How a Zeeman field on C2 polarizes the rest of NH₂CHCHCHO

C₃H₅NO is the planar all-trans zigzag NH₂–CH–CH–CH–O, numbered 1 to 5 in that order. Its chain bonds lie in the yz plane at ±30° to +y, with the even atoms towards +z, and all its angles are 120°. It has N1–C2 = 1.36, C2–C3 = 1.37, C3–C4 = 1.45, C4–O5 = 1.22, N–H = 1.01 and C–H = 1.09 Å. Ĥ is the Coulomb Hamiltonian of 6 π electrons (32 more are frozen) in 5 orbitals: π₁² π₂² π₃² of Hartree–Fock (RHF) in cc-pVDZ, and the 2 virtual π combinations closest to the STO-3G space. Its rounded integrals define a finite-basis problem, not the continuum one. Energies are in Eh, with totals counted from E(RHF) = −245.817 Eh. The Fock levels are π₁ −0.536 (39% on N1), π₂ −0.493 (43% on O5), π₃ −0.317 (46% on C3), π₄ 0.206 (38% on C2) and π₅ 0.378. Percentages are uncertified weights of orbitals on atoms and, below, of vectors in excitations i → a of the RHF determinant (only the largest are listed).

ψ is the lowest of 50 ¹A′ states (in Cs), with energy E₀. Let O_b be the π spin S_z on atom b, in Löwdin-orthogonalized projections of the valence STO-3G functions. Adding −εO_a to Ĥ, where a is C2, changes ⟨O_b⟩ by εR_b to first order. Bound R_b, first when b is O5. Bounds are rounded outwards. Widths are taken from the printed bounds; other table entries, intermediate steps and diagnostics use unrounded values.

As an exception, the self-response's ratio to the uncoupled one comes from the printed numbers. Its range is rounded outwards.

R_b = 2⟨f|K⁻¹|g⟩, where K = Ĥ − E₀, and f and g are O_aψ and O_bψ, both triplets. An untimed diagonalization, then verified, supplies ψ and the gap in K ⪰ Δ for each symmetry in which f has a part:
symmetry | states | lowest state | Δ | f consists of | ‖f‖ | ‖g‖ | ⟨f, g⟩
³A′ | 45 | 80% π₃ → π₄ | 0.191 | 32% π₁ → π₄ and 24% π₃ → π₄ | 0.3928 | 0.3873 | −0.0159

For any x and y, with residuals r = f − Kx and s = g − Ky, J = ⟨f, y⟩ + ⟨x, s⟩ is off by ⟨r|K⁻¹|s⟩. As ‖2K⁻¹ − 1/Δ‖ ≤ 1/Δ, R_b lies in 2J + (⟨r, s⟩ ± ‖r‖‖s‖)/Δ (Barnsley–Robinson). With x = y = 0 this is (−0.01593 ± 0.3928×0.3873)/0.191 ≈ [−0.88, 0.72]. Taking x = f/ω, with f's mean excitation energy ω = 0.306, and y likewise, gives −0.2210 + (−0.005834 ± 0.1562×0.09584)/0.191 ≈ [−0.33, −0.17]. Later rows make J stationary in larger spaces: the span of O_cψ over all atoms c, or excitations of the determinant. Widths are relative to the uncertified R_b = −0.277.
x and y | dimension | ms | 2J | centre shift | ± | R_b | relative width | R_a
x = y = 0 | 0 | 0.5 | 0 | −0.083 | 0.797 | [−0.88, 0.72] | 578% | [0.00, 1.62]
x ∝ f, y ∝ g | 1 | 0.5 | −0.221 | −0.031 | 0.078 | [−0.33, −0.17] | 58% | [1.01, 1.27]
span of all O_cψ | 4 | 1 | −0.275 | −0.0033 | 0.0196 | [−0.298, −0.258] | 14% | [1.157, 1.203]
singles | 6 | 0.9 | −0.226 | −0.115 | 0.384 | [−0.73, 0.05] | 282% | [0.99, 1.83]
up to doubles | 24 | 0.7 | −0.237 | −0.106 | 0.352 | [−0.70, 0.01] | 256% | [1.03, 1.81]
up to triples | 42 | 0.6 | −0.27712 | −0.00041 | 0.00089 | [−0.2785, −0.2766] | 0.69% | [1.1690, 1.1761]

The 4 vectors made from the correlated ψ give an interval 18 times narrower than the 24 excitations of the determinant.

For all atoms, beside the uncertified sum over uncoupled RHF orbitals:
b | bonds from C2 | ⟨f, g⟩ | uncoupled | x ∝ f, y ∝ g | span of all O_cψ | up to triples | first of all the trial spaces to fix the sign
C2 | 0 | 0.1543 | 0.348 | [1.01, 1.27] | [1.157, 1.203] | [1.1690, 1.1761] | x ∝ f, y ∝ g
N1 | 1 | −0.0245 | −0.050 | [−0.058, 0.027] | [−0.001, 0.018] | [0.0070, 0.0094] | up to triples
C3 | 1 | −0.1181 | −0.246 | [−1.11, −0.84] | [−1.039, −0.992] | [−1.0108, −1.0063] | x ∝ f, y ∝ g
C4 | 2 | 0.0043 | −0.012 | [−0.03, 0.20] | [0.081, 0.130] | [0.1044, 0.1063] | span of all O_cψ
O5 | 3 | −0.0159 | −0.040 | [−0.33, −0.17] | [−0.298, −0.258] | [−0.2785, −0.2766] | x ∝ f, y ∝ g

Alternation of the sign with the number of bonds provably fails at N1. The uncoupled estimate has the wrong sign at N1 and C4. By the best bounds on R_a, the self-response is 3.35 to 3.38 times the uncoupled one.